Where Temple's bound loses for ¹A′, ³A′ and ³A″ in LiHeH⁴⁺ (isosceles triangle with apex angle 120°, R = 0.8 bohr)

Two electrons move in the continuum around fixed nuclei: Li and He are each a distance R from H, at an angle of 120°, where R = 0.8. In atomic units Ĥ = h₁ + h₂ + 1/r₁₂, with h = −∇²/2 − 3/r_Li − 1/r_H − 2/r_He. Energies omit the nuclear repulsion, 2/0.8 + 3/0.8 + 6/1.3856 ≈ 10.580. The point group is Cs, with Li at (0.58, 0, 0), H at (−0.15, −0.32, 0) and He at (−0.80, 0.16, 0). In each of the sectors ¹A′ (totally symmetric), ³A′ and ³A″ (transforming like z), the levels are E₀ ≤ E₁ ≤ …, with each multiplet counted once. How is a trial function's residual spread over kinetic energy, and what does weighting it gain?

Bounds are rounded outwards (lower ones and ρ down, upper ones up), and gaps and percentages come from the printed numbers. Gaps, w and w·m are rounded up, and shares of ‖r‖² down.

Certified lower bounds on the levels of h include −7.366 (1a′), −5.219 (2a′), −3.397 (3a′), −3.219 (1a″), −2.700 (4a′), −2.033 (2a″) and −1.782 (3a″). Their sums bound the levels of Ĥ, as the repulsion is positive. Bazley's projection, 1/r₁₂ ≥ (Q r₁₂ Q)⁻¹ with Q spanned by the pairs of 36 orbitals, restores part of it:

sector | some low configurations without repulsion | Bazley's E₀ ≥ | Bazley's E₁ ≥
¹A′ | (1a′)² −14.732, 1a′ 2a′ −12.585, 1a′ 3a′ −10.763 | −13.241 | −11.470
³A′ | 1a′ 2a′ −12.585, 1a′ 3a′ −10.763, 1a′ 4a′ −10.066 | −11.792 | −9.967
³A″ | 1a′ 1a″ −10.585, 1a′ 2a″ −9.399, 1a′ 3a″ −9.148 | −9.811 | −8.828

For a normalized ψ of K symmetrized correlated Gaussians, λ = ⟨Ĥ⟩ is an upper bound and r = (Ĥ − λ)ψ is the residual. If λ < ρ ≤ E₁, then (Ĥ − E₀)(Ĥ − ρ) ≥ 0, which gives Temple's E₀ ≥ λ − ‖r‖²/(ρ − λ). Even with half its kinetic energy, h is certified to stay above −12.4. So with T the electrons' kinetic energy and any s > 0, Ĥ + c ≥ (T + s)/2 for c = 24.8 + s/2. Dividing the product by Ĥ + c discounts the residual's short wavelengths, and gives the weighted bound E₀ ≥ λ − μ(ρ + c)/(ρ − λ) for a certified μ ≥ 2⟨r|(T + s)⁻¹|r⟩. Both norms are rounded up far enough to cover the rounding of λ.

Both norms come from m(t) = ⟨r|exp(−tT)|r⟩, in which kinetic energies above about 1/t are damped: ‖r‖² = m(0), and μ must be at least 2∫exp(−st)m(t)dt over t > 0. That integrand is convex, so trapezoids overestimate it, and any μ ≥ Σ w·m will do. The weight w is exp(−st) times the lengths of the intervals beside t, with 2/s for the unbounded one. Each sector's first table has m for several bases, and that sum for the largest, all rounded up. Its second compares some smaller bases' gaps with their error, estimated by the height δ of their λ above the best one.

¹A′ has ρ = −11.47, s = 5 and c = 27.3:

t | m, K = 16 | m, K = 64 | m, K = 256 | w | w·m
0 | 10.8 | 2.18 | 0.353 | 1.00×10⁻⁶ | 3.53×10⁻⁷
1×10⁻⁶ | not computed | not computed | 0.0374 | 5.00×10⁻⁶ | 1.87×10⁻⁷
5×10⁻⁶ | not computed | not computed | 0.0132 | 1.90×10⁻⁵ | 2.51×10⁻⁷
2×10⁻⁵ | not computed | 0.361 | 0.00489 | 9.50×10⁻⁵ | 4.65×10⁻⁷
0.0001 | 4.20 | 0.146 | 0.00170 | 0.000480 | 8.16×10⁻⁷
0.0005 | 1.78 | 0.0471 | 0.000586 | 0.00190 | 1.12×10⁻⁶
0.002 | 0.757 | 0.0171 | 0.000219 | 0.00941 | 2.07×10⁻⁶
0.01 | 0.187 | 0.00440 | 5.48×10⁻⁵ | 0.0457 | 2.51×10⁻⁶
0.05 | 0.0370 | 0.000744 | 7.80×10⁻⁶ | 0.148 | 1.16×10⁻⁶
0.2 | 0.00523 | 8.47×10⁻⁵ | 8.49×10⁻⁷ | 0.203 | 1.73×10⁻⁷

The sum is at most 9.11×10⁻⁶. With μ = 9.11×10⁻⁶ and λ = −13.1336797 the gap is 9.11×10⁻⁶·15.83/1.6636797 ≤ 0.0000867, against Temple's 0.353/1.6636797 ≤ 0.213. So E₀ ∈ [−13.1337664, −13.1336797].

K | λ | δ | ‖r‖² | μ | Temple gap/δ | weighted gap/δ
4 | −12.958 | 0.176 | 25.8 | 0.282 | 99 | 17
8 | −13.080 | 0.0537 | 16.7 | 0.113 | 193 | 21
16 | −13.120 | 0.0137 | 10.8 | 0.0287 | 478 | 20
32 | −13.1311 | 0.00258 | 4.86 | 0.00608 | 1134 | 22
64 | −13.13339 | 0.000290 | 2.18 | 0.000727 | 4519 | 24

³A′ has ρ = −9.967, s = 5 and c = 27.3:

t | m, K = 16 | m, K = 64 | m, K = 256 | w | w·m
0 | 10.2 | 2.13 | 0.369 | 5.00×10⁻⁶ | 1.85×10⁻⁶
5×10⁻⁶ | not computed | not computed | 0.0180 | 2.00×10⁻⁵ | 3.60×10⁻⁷
2×10⁻⁵ | not computed | 0.381 | 0.00611 | 9.50×10⁻⁵ | 5.81×10⁻⁷
0.0001 | 4.12 | 0.146 | 0.00211 | 0.000480 | 1.02×10⁻⁶
0.0005 | 1.57 | 0.0463 | 0.000733 | 0.00190 | 1.40×10⁻⁶
0.002 | 0.717 | 0.0174 | 0.000276 | 0.00941 | 2.60×10⁻⁶
0.01 | 0.221 | 0.00434 | 7.04×10⁻⁵ | 0.0457 | 3.22×10⁻⁶
0.05 | 0.0345 | 0.000717 | 9.40×10⁻⁶ | 0.148 | 1.40×10⁻⁶
0.2 | 0.00481 | 7.86×10⁻⁵ | 8.23×10⁻⁷ | 0.203 | 1.68×10⁻⁷

The sum is at most 1.26×10⁻⁵. With μ = 1.26×10⁻⁵ and λ = −11.775231 the gap is 1.26×10⁻⁵·17.333/1.808231 ≤ 0.000121, against Temple's 0.369/1.808231 ≤ 0.205. So E₀ ∈ [−11.775352, −11.775231].

K | λ | δ | ‖r‖² | μ | Temple gap/δ | weighted gap/δ
4 | −11.620 | 0.155 | 22.8 | 0.239 | 89 | 16
8 | −11.719 | 0.0562 | 17.3 | 0.101 | 176 | 18
16 | −11.761 | 0.0142 | 10.2 | 0.0290 | 400 | 20
32 | −11.7729 | 0.00233 | 4.49 | 0.00543 | 1067 | 22
64 | −11.77494 | 0.000291 | 2.13 | 0.000721 | 4049 | 24

³A″ has ρ = −8.828, s = 5 and c = 27.3:

t | m, K = 16 | m, K = 64 | m, K = 256 | w | w·m
0 | 5.78 | 1.54 | 0.417 | 5.00×10⁻⁶ | 2.09×10⁻⁶
5×10⁻⁶ | not computed | not computed | 0.0182 | 2.00×10⁻⁵ | 3.64×10⁻⁷
2×10⁻⁵ | not computed | 0.237 | 0.00744 | 9.50×10⁻⁵ | 7.07×10⁻⁷
0.0001 | 1.89 | 0.0973 | 0.00295 | 0.000480 | 1.42×10⁻⁶
0.0005 | 0.755 | 0.0361 | 0.00117 | 0.00190 | 2.23×10⁻⁶
0.002 | 0.387 | 0.0145 | 0.000530 | 0.00941 | 4.99×10⁻⁶
0.01 | 0.122 | 0.00459 | 0.000190 | 0.0457 | 8.69×10⁻⁶
0.05 | 0.0257 | 0.000949 | 3.89×10⁻⁵ | 0.148 | 5.76×10⁻⁶
0.2 | 0.00374 | 0.000131 | 5.00×10⁻⁶ | 0.203 | 1.02×10⁻⁶

The sum is at most 2.73×10⁻⁵. With μ = 2.73×10⁻⁵ and λ = −9.791351 the gap is 2.73×10⁻⁵·18.472/0.963351 ≤ 0.000524, against Temple's 0.417/0.963351 ≤ 0.433. So E₀ ∈ [−9.791875, −9.791351].

K | λ | δ | ‖r‖² | μ | Temple gap/δ | weighted gap/δ
1 | −9.025 | 0.766 | 19.9 | 0.991 | 132 | 121
2 | −9.527 | 0.264 | 21.5 | 0.379 | 117 | 38
4 | −9.675 | 0.116 | 15.6 | 0.158 | 159 | 30
8 | −9.757 | 0.0344 | 10.5 | 0.0597 | 329 | 35
32 | −9.7898 | 0.00155 | 2.76 | 0.00337 | 1851 | 42

At most 2.72 m(t) of ‖r‖² can lie at kinetic energies T < 1/t, so the rest lies higher. That share is shown for the largest basis, using a lower bound on its ‖r‖². The table also gives the factors by which the error and the two norms fall as K grows, and the enclosure's width relative to the ionization energy (the ion's ground energy, from a separate trial function, less this level's upper bound: −7.362 + 13.133 = 5.771 for ¹A′, −7.362 + 11.775 = 4.413 for ³A′, −7.362 + 9.791 = 2.429 for ³A″).

sector | share of ‖r‖² | K | δ falls by | μ by | ‖r‖² by | width | seconds for the largest basis
¹A′ | 1 − 2.72·0.0374/0.352 ≥ 71% at T > 1000000 | 16 → 64 | 47 | 39 | 5.0 | 0.0015% | 30
³A′ | 1 − 2.72·0.0180/0.368 ≥ 86% at T > 200000 | 16 → 64 | 49 | 40 | 4.8 | 0.0027% | 26
³A″ | 1 − 2.72·0.0182/0.415 ≥ 88% at T > 200000 | 4 → 32 | 75 | 47 | 5.7 | 0.022% | 36